Free energy of a spin-1 Heisenberg cluster of seven sites

Quantum spins a, b, c, d, e, f, g of size 1 have H = ΣJ S·S′ = a·b + a·c + a·e + a·f + b·c + c·d + e·f + f·g. With ħ and Boltzmann's constant 1, bound F = −T ln Z at T = 3.

Bounds are rounded outwards (lower ones down, upper ones up), and the gaps between them come from the printed numbers.

There are 3⁷ = 2187 states. With X = S(S + 1) = 2, the means mₙ of Hⁿ over them are m₁ = 0, m₂ = ΣJ²XX′/3 = (8×2²)/3 = 32/3 and, with two triangles, abc and aef, m₃ = (2/3)ΣΠ(JX) − ΣJ³XX′/6 = (2/3)(2×8) − 32/6 = 16/3. Exact integer traces give the next ones as 2560/9, 3280/9, 288416/27, 1781584/81.

Adding angular momenta, (a·b + a·c + b·c) ≥ −3, (a·e + a·f + e·f) ≥ −3, c·d ≥ −2 and f·g ≥ −2, so H ≥ −10. Parallel spins give the ceiling 8.

Z/2187 is the mean over the spectrum of φ(x) = exp(−(1/3)x), whose derivatives alternate in sign. A Gauss, Radau or Lobatto rule replaces the spectrum by a few weighted nodes with the same first K moments. It fixes none, one or both of those two ends as nodes, and the others are the roots of an orthogonal polynomial. By Hermite's remainder it overestimates Z if it has a node at −10, and otherwise underestimates it.
K = 2: Radau gives (8/83) φ(−10) + (75/83) φ(16/15) ≈ 2.702 + 0.633, so F ≥ −26.685.
   Radau gives (6/7) φ(−4/3) + (1/7) φ(8) ≈ 1.3368 + 0.0099, so F ≤ −23.963.
K = 3: Lobatto gives (148/3375) φ(−10) + 0.8600 φ(−5/13) + (283/2943) φ(8) ≈ 1.2292 + 0.9776 + 0.0067, so F ≥ −25.455.
   Gauss, from the roots of 6x² − 3x − 64, gives 0.5382 φ((3 − √1545)/12) + 0.4618 φ((3 + √1545)/12) ≈ 1.475 + 0.143, so F ≤ −24.514.
K = 4: Radau, from the roots of 849x² − 1842x − 7544, gives 0.015787 φ(−10) + 0.63551 φ(−2.0873) + 0.3487 φ(4.257) ≈ 0.4425 + 1.2744 + 0.0844, so F ≥ −24.837.
   Radau, from the roots of 111x² + 228x − 806, gives 0.37150 φ(−3.9108) + 0.5820 φ(1.857) + (189/4061) φ(8) ≈ 1.3681 + 0.3134 + 0.0032, so F ≤ −24.635.
K = 5: Lobatto, from the roots of 12021x² + 6405x − 94321, gives 0.007388 φ(−10) + 0.47113 φ(−3.0802) + 0.4854 φ(2.547) + 0.03606 φ(8) ≈ 0.2071 + 1.3154 + 0.2077 + 0.0025, so F ≥ −24.720.
   Gauss, from the roots of 189x³ − 186x² − 4947x + 976, gives 0.23076 φ(−4.7523) + 0.59226 φ(0.19613) + 0.17698 φ(5.5403) ≈ 1.125 + 0.555 + 0.028, so F ≤ −24.676.
K = 6: Radau, from the roots of x³ − 2.94635x² − 21.9173x + 22.5998, gives 0.0033191 φ(−10) + 0.32082 φ(−3.9823) + 0.54279 φ(0.94906) + 0.13307 φ(5.9796) ≈ 0.093 + 1.210 + 0.396 + 0.018, so F ≥ −24.693.
   Radau, from the roots of x³ + 2.50170x² − 19.0145x − 20.1475, gives 0.14986 φ(−5.3514) + 0.5307 φ(−0.9825) + 0.2957 φ(3.832) + 0.02375 φ(8) ≈ 0.8920 + 0.7363 + 0.0824 + 0.0017, so F ≤ −24.684.

Twenty traces took 4 s. Gaps are relative to −T ln 2187 − F, which is 1.62 at the last row's midpoint.
K | F ≥ | F ≤ | gap
6 | −24.6921 | −24.6845 | 0.47%
7 | −24.6876 | −24.6862 | 0.086%
8 | −24.68673 | −24.68654 | 0.012%
9 | −24.686618 | −24.686593 | 0.0015%
10 | −24.6866027 | −24.6865998 | 0.00018%
11 | −24.68660085 | −24.68660055 | 1.9×10⁻⁵%
For the lower bound at K = 6, the bond-by-bond floor −16 gives −24.7027, and the floor −7.77 from a certified diagonalization gives −24.6894.

The susceptibility has χT = tr M²e^(−H/T)/Z, with M = ΣSᶻ. The same rules bound that trace, on the spectrum weighted by M², and it is divided by the opposite bound on Z. The mean of M² over all states is ΣX/3 = 14/3, that of M²H is (2/9)ΣJXX′ = 64/9, and higher powers of H give 1696/27, 6688/27, 168928/81, 305632/27. With K = 12:
T | F ≥ | F ≤ | χT ≥ | χT ≤
12 | −92.721 | −92.720 | 4.119 | 4.120
6 | −46.997 | −46.996 | 3.659 | 3.660
3 | −24.687 | −24.686 | 2.964 | 2.965
3/2 | −14.360 | −14.359 | 2.155 | 2.156
3/4 | −10.11 | −10.08 | 1.44 | 1.55